Weighted clusters for the transverse-field Ising antiferromagnet on the frustrated bilayer triangular lattice, J = (1, 1, 1), h = 5

Spins 1/2 with Pauli matrices X, Y, Z sit on the infinite frustrated bilayer triangular lattice. Its 2D cell has two sites (A1, A2), and A1(1,0) is A1 shifted by (1,0) cells. Each cell's 13 bonds form three symmetry classes:
class 1, J₁ = 1: A1–A1(1,0), A1–A1(0,1), A1–A1(1,−1), A2–A2(1,0), A2–A2(0,1), A2–A2(1,−1) (in a layer, making separate nets)
class 2, J₂ = 1: A1–A2 (rungs, making dimers)
class 3, J₃ = 1: A1–A2(1,0), A1–A2(−1,0), A1–A2(0,1), A1–A2(0,−1), A1–A2(1,−1), A1–A2(−1,1) (diagonals between the layers, making a connected net)
H = Σ J ZᵢZⱼ − h Σ Xᵢ counts each bond once, with h = 5. Bound the ground-state energy per site, e.

Bounds are rounded outwards (lower ones down, upper ones up). Unless stated otherwise, gaps and percentages come from the printed numbers.

Let z₁, z₂, z₃ be the means of ⟨ZZ⟩ over each class and x that of ⟨X⟩ over the sites. Then e = 3z₁ + 0.5 z₂ + 3z₃ − 5x. A site's X term anticommutes with its half of its bonds, of norm 6.5. Their squares add, so e ≥ −√(5² + 6.5²) ≥ −8.2007.

Any state bounds e from above. These repeat a unit along the given cell vectors, perhaps with commuting or disjoint gates on top, so that interval arithmetic can evaluate them on the infinite lattice.
optimized unit | repeated by | e ≤
two unentangled spins | (1,0) (0,1) | −5 + 10⁻⁶
two spins with 13 commuting gates exp(−iθSᶻSᶻ), one a bond, in local axes | (1,0) (0,1) | −5.2025
one 16-site cluster | (3,−2) (1,2) | −5.1402
one 16-site cluster joined by three 4-site gates | (3,−2) (1,2) | −5.1790

For Anderson's cluster bound, spread one cell's total couplings, 6 for z₁, 1 for z₂, 6 for z₃ and −10 for x, over the matching terms in a cluster, to make an operator W. Averaged over its symmetry copies, ⟨W⟩ = 2e in the ground state, so e ≥ λ/2 for its lowest eigenvalue λ. The weights can be tuned, and other terms added with weights that cancel over equivalent places, since neither changes that average. These are six of 50 clusters tried with tuned weights, each the best trade-off of bound and simplicity in its size range, except II, picked as a weaker contrast:
I, a 5-site simplex: A1, A2, A1(1,0), A2(1,0), A2(0,1)
II, a triangle with two of its 17 neighbours: A1, A2, A2(1,0), A2(0,−1), A2(−1,1)
III, A1 with six of its 13 neighbours: A1, A1(−1,0), A2, A1(0,−1), A1(−1,1), A2(0,−1), A2(−1,1)
IV, a class-1 triangle with six of its 21 neighbours: A1, A1(1,0), A1(0,1), A2, A2(1,0), A2(0,1), A1(1,1), A1(1,−1), A1(−1,1)
V, a 6-site simplex with five of its 18 neighbours: A1, A2, A1(1,0), A1(0,1), A2(1,0), A2(0,1), A1(−1,1), A1(1,1), A1(1,−1), A2(1,1), A2(1,−1)
VI, a class-2 bond with its twelve neighbours: A1, A2, A1(1,0), A1(−1,0), A1(0,1), A1(0,−1), A2(1,0), A2(−1,0), A2(0,1), A2(0,−1), A1(1,−1), A1(−1,1), A2(1,−1), A2(−1,1)

The table has certified lower bounds on e, with the number of free weights in brackets. The gap is from a row's best bound to the best trial state's energy, relative to that energy's magnitude, 5.2025.
cluster | sites | bonds by class | equal weights | tuned weights | added pair terms | added three-site terms | gap | seconds
I | 5 | 4+2+4 | −5.7042 | −5.5560 (5) | −5.5509 (11) | −5.5487 (34) | 6.7% | 0.1
II | 5 | 3+1+3 | −6.8049 | −6.7956 (2) | none free | none free | 31% | <0.1
III | 7 | 7+3+7 | −5.7451 | −5.4589 (11) | −5.3560 (28) | −5.3542 (124) | 2.9% | 1
IV | 9 | 12+3+12 | −5.4498 | −5.4151 (5) | −5.3981 (11) | −5.3968 (61) | 3.7% | 2
V | 11 | 16+5+16 | −5.4316 | −5.3519 (23) | −5.3274 (78) | not run | 2.4% | 15
VI | 14 | 24+7+24 | −5.3901 | −5.3000 (4) | −5.3000 (10) | not run | 1.9% | 19
On VI, tuned weights close 48% of the gap from −5.3901 and added pair terms none.

Number the sites of IV from 1 to 9. Each row's terms share its weight evenly.
for | terms | equal weight | mean in a ground state of that W | tuned weight
z₁ | 1–2, 1–3, 2–3 | 1.5 | −0.123 | 2.1
z₁ | 1–8, 1–9, 2–7, 2–8, 3–7, 3–9 | 3 | −0.152 | 1.8
z₁ | 4–5, 4–6, 5–6 | 1.5 | −0.123 | 2.1
z₂ | 1–4, 2–5, 3–6 | 1 | 0.080 | 1
z₃ | 1–5, 1–6, 2–4, 2–6, 3–4, 3–5 | 3 | −0.123 | 4.2
z₃ | 4–8, 4–9, 5–7, 5–8, 6–7, 6–9 | 3 | −0.152 | 1.8
x | 1, 2, 3 | −10/3 | 0.931 | −5
x | 4, 5, 6 | −10/3 | 0.931 | −4.9
x | 7, 8, 9 | −10/3 | 0.938 | −0.1
Equal weights let z₃ be −0.152 on 4–8 but −0.123 on the equivalent 1–5. Tuning gives these two terms the weights 0.30 and 0.70, and both means become −0.132 in a mixture of the tuned W's lowest states. With these rounded weights, interval Cholesky factorization proves W ≥ −10.8303, so e ≥ −5.4152. The table's −5.4151 comes from a separate certificate, with the weights tuned to seven decimals.

That optimum still tells apart operators that the lattice makes equivalent. Added terms equalize the sets (a) and (b) in turn, each the best of up to four tried, using three of the six further free weights.
set | added terms | mean just before its turn | weight
(a) | Y₁Y₂, Y₁Y₃, Y₂Y₃ | 0.146 | 0.9
(a) | Y₁Y₈, Y₂Y₇, Y₃Y₇, Y₂Y₈, Y₁Y₉, Y₃Y₉ | 0.129 | −1.8
(a) | Y₄Y₅, Y₄Y₆, Y₅Y₆ | 0.147 | 0.9
(b) | Y₁Y₅, Y₁Y₆, Y₂Y₄, Y₂Y₆, Y₃Y₄, Y₃Y₅ | 0.145 | 1.9
(b) | Y₅Y₇, Y₆Y₇, Y₄Y₈, Y₅Y₈, Y₄Y₉, Y₆Y₉ | 0.136 | −1.9
The nine earlier weights are now 3.1, −0.3, 3.2, 1, 6.3, −0.3, −4.7, −4.7, −0.6. With this rounding, W ≥ −10.7984, so e ≥ −5.3992, a gain of 0.016. With unrounded weights, the two steps bring 88% and 12% of the gain. The table's −5.3981 comes from a separate certificate, with all eleven free weights tuned to seven decimals.

The best lower bound is the table's entry for VI with tuned weights, whose certificate isn't printed. So −5.3000 ≤ e ≤ −5.2025, which is 0.2025 to 0.3000 below the unentangled state's −5. Diagonalizing 16 sites with periods (3,−2) (1,2) gives an uncertified −5.1869, which the upper bound rules out for the infinite lattice.
uncertified mean | optimum of cluster VI | best trial state | difference × coefficient in e
z₁ | −0.1059 | −0.0546 | 0.1539
z₂ | 0.0751 | −0.0116 | −0.0434
z₃ | −0.1059 | −0.0546 | 0.1539
x | 0.9404 | 0.9738 | −0.1670
The last column adds up to 0.0974, which differs from cluster VI's gap of 0.0975 owing to rounding.

Retuning cluster V, without added terms, at other values of h gives these bounds, beside its uncertified means:
h | e ≥ | z₁ | z₂ | z₃ | x
2 | −2.7881 | −0.27 | 0.42 | −0.27 | 0.70
3 | −3.5572 | −0.20 | 0.27 | −0.20 | 0.83
4 | −4.4280 | −0.15 | 0.15 | −0.15 | 0.90
6 | −6.3044 | −0.09 | 0.04 | −0.09 | 0.96
7 | −7.2692 | −0.08 | 0.03 | −0.08 | 0.97
9 | −9.2192 | −0.07 | 0.01 | −0.07 | 0.98
Used as a trial state at another h, the original ground state has energy e + (−x)(h − 5), which can't be below that row's bound. Since e ≤ −5.2025, h = 3 gives x ≥ (−3.5572 + 5.2025)/2 ≥ 0.822.